Charge transfer with three strictly correlated electrons on 7 sites of a simple cubic lattice

A finite lattice model has three electrons, at most one per site. The sites are A (1,0,0), B (2,0,0), C (0,1,0), D (1,1,0), E (0,2,0), F (0,1,1), G (0,1,2). The Coulomb pair energy 100/r is rounded to w = 100, 71, 58, 50, 45, 41, 35, 33 at squared distances r² = 1, 2, 3, 4, 5, 6, 8, 9. For 0 ≤ x ≤ 0.6 the mean occupations are ρ = A 1 − x, B 0.5, C 0.4, D 0.6 − x, E 0.1 + x, F 0.3, G 0.1 + x. A plan is a mixture of configurations (lists of occupied sites) with these means, and V(x) is the least mean repulsion of any plan.

The pair energies are
    B  C   D   E   F   G
A 100 71 100  45  58  41
B     45  71  35  41  33
C        100 100 100  50
D             71  71  45
E                 71  45
F                    100

Lower bounds. For a potential u on the sites, let c be the least of repulsion minus summed u over the 35 configurations. Averaging over a plan gives V(x) ≥ c + Σ u_i ρ_i(x), a line of slope u_E + u_G − u_A − u_D. Each u below is optimal at the stated x, and a configuration that attains c is in brackets.
1. At x = 0, u = (131, 85, 66, 121, 30, 43, 0) has c = 216 − 282 = −66 (ABC) and Σuρ = 288.4 − 222x, so V ≥ 222.4 − 222x.
2. At x = 0.6, u = (27, 0, 91, 57, 67, 58, 15) has c = 174 − 152 = 22 (AEF) and Σuρ = 123.2 − 2x, so V ≥ 145.2 − 2x.
3. Lines 1 and 2 cross at x ≈ 0.35, where u = (83, 49, 68, 80, 37, 43, 0) has c = 180 − 169 = 11 (ABE) and Σuρ = 199.3 − 126x, so V ≥ 210.3 − 126x.
4. Lines 1 and 3 cross at x ≈ 0.13, where u = (100, 54, 66, 90, 30, 43, 0) has c = 216 − 220 = −4 (ABC) and Σuρ = 223.3 − 160x, so V ≥ 219.3 − 160x.
5. Lines 2 and 3 cross at x ≈ 0.53, where u = (43, 16, 76, 73, 52, 43, 0) has c = 174 − 138 = 36 (AEF) and Σuρ = 143.3 − 64x, so V ≥ 179.3 − 64x.
6. Lines 3 and 4 cross at x ≈ 0.26, where u = (93, 54, 78, 90, 42, 48, 0) has c = 216 − 225 = −9 (ABC) and Σuρ = 223.8 − 141x, so V ≥ 214.8 − 141x.
7. Lines 4 and 6 cross at x ≈ 0.24, where u = (100, 54, 71, 90, 35, 48, 0) has c = 216 − 225 = −9 (ABC) and Σuρ = 227.3 − 155x, so V ≥ 218.3 − 155x.

Upper bounds. At both ends, and wherever the highest line changes, a plan attains it:
x = 0: 0.4 ABC + 0.3 ADF + 0.1 ABD + 0.1 ADE + 0.1 ADG costs 0.4·216 + 0.3·229 + 0.1·271 + 0.1·216 + 0.1·186 = 222.4.
Lines 1 and 4, x = 3.1/62 = 0.05: 0.4 ABC + 0.25 ADF + 0.15 ADG + 0.1 ADE + 0.05 ABE + 0.05 BDF costs 0.4·216 + 0.25·229 + 0.15·186 + 0.1·216 + 0.05·180 + 0.05·183 = 211.3.
Lines 4 and 7, x = 1/5 = 0.2: 0.3 ACG + 0.2 ABE + 0.2 BDF + 0.1 ABC + 0.1 ADE + 0.1 ADF costs 0.3·162 + 0.2·180 + 0.2·183 + 0.1·216 + 0.1·216 + 0.1·229 = 187.3.
Lines 7 and 6, x = 3.5/14 = 0.25: 0.35 ACG + 0.25 BDF + 0.2 ABE + 0.1 ADE + 0.05 ABC + 0.05 AEF costs 0.35·162 + 0.25·183 + 0.2·180 + 0.1·216 + 0.05·216 + 0.05·174 = 179.55.
Lines 6 and 3, x = 4.5/15 = 0.3: 0.4 ACG + 0.2 ABE + 0.2 BDF + 0.1 AEF + 0.1 BDE costs 0.4·162 + 0.2·180 + 0.2·183 + 0.1·174 + 0.1·177 = 172.5.
Lines 3 and 5, x = 31/62 = 0.5: 0.4 BCG + 0.3 AEF + 0.2 AEG + 0.1 BDE costs 0.4·128 + 0.3·174 + 0.2·131 + 0.1·177 = 147.3.
Lines 5 and 2, x = 34.1/62 = 0.55: 0.35 BCG + 0.25 AEG + 0.2 AEF + 0.1 BEF + 0.05 BCE + 0.05 DEG costs 0.35·128 + 0.25·131 + 0.2·174 + 0.1·147 + 0.05·180 + 0.05·161 = 144.1.
x = 0.6: 0.3 AEG + 0.3 BCG + 0.2 BEF + 0.1 AEF + 0.1 CEG costs 0.3·131 + 0.3·128 + 0.2·147 + 0.1·174 + 0.1·195 = 144.
Mixing neighbouring plans attains it in between, so V is exact throughout. Its greatest sag below its end-to-end chord is 10.7, and relative to that the largest gap was 202% with 2 lines, 44% with 3, 14% with 4, 4.9% with 5 and 1.7% with 6.

At a kink two potentials are optimal, so their difference stops a combination of counts n from fluctuating:
x | slope | in every optimal plan
0.05 | −222 → −160 | n(ABD) = 2
0.2 | −160 → −155 | n(CEF) = 1
0.25 | −155 → −141 | n(CE) − n(A) = 0
0.3 | −141 → −126 | 2n(G) + n(BEF) = 2
0.5 | −126 → −64 | 15n(E) + 8n(C) − 7n(D) − 33n(B) − 40n(A) = −25, and also n(AB) = 1
0.55 | −64 → −2 | n(ABD) = 1
For any bias b between −222 and −160, V(x) − bx is least at x = 0.05.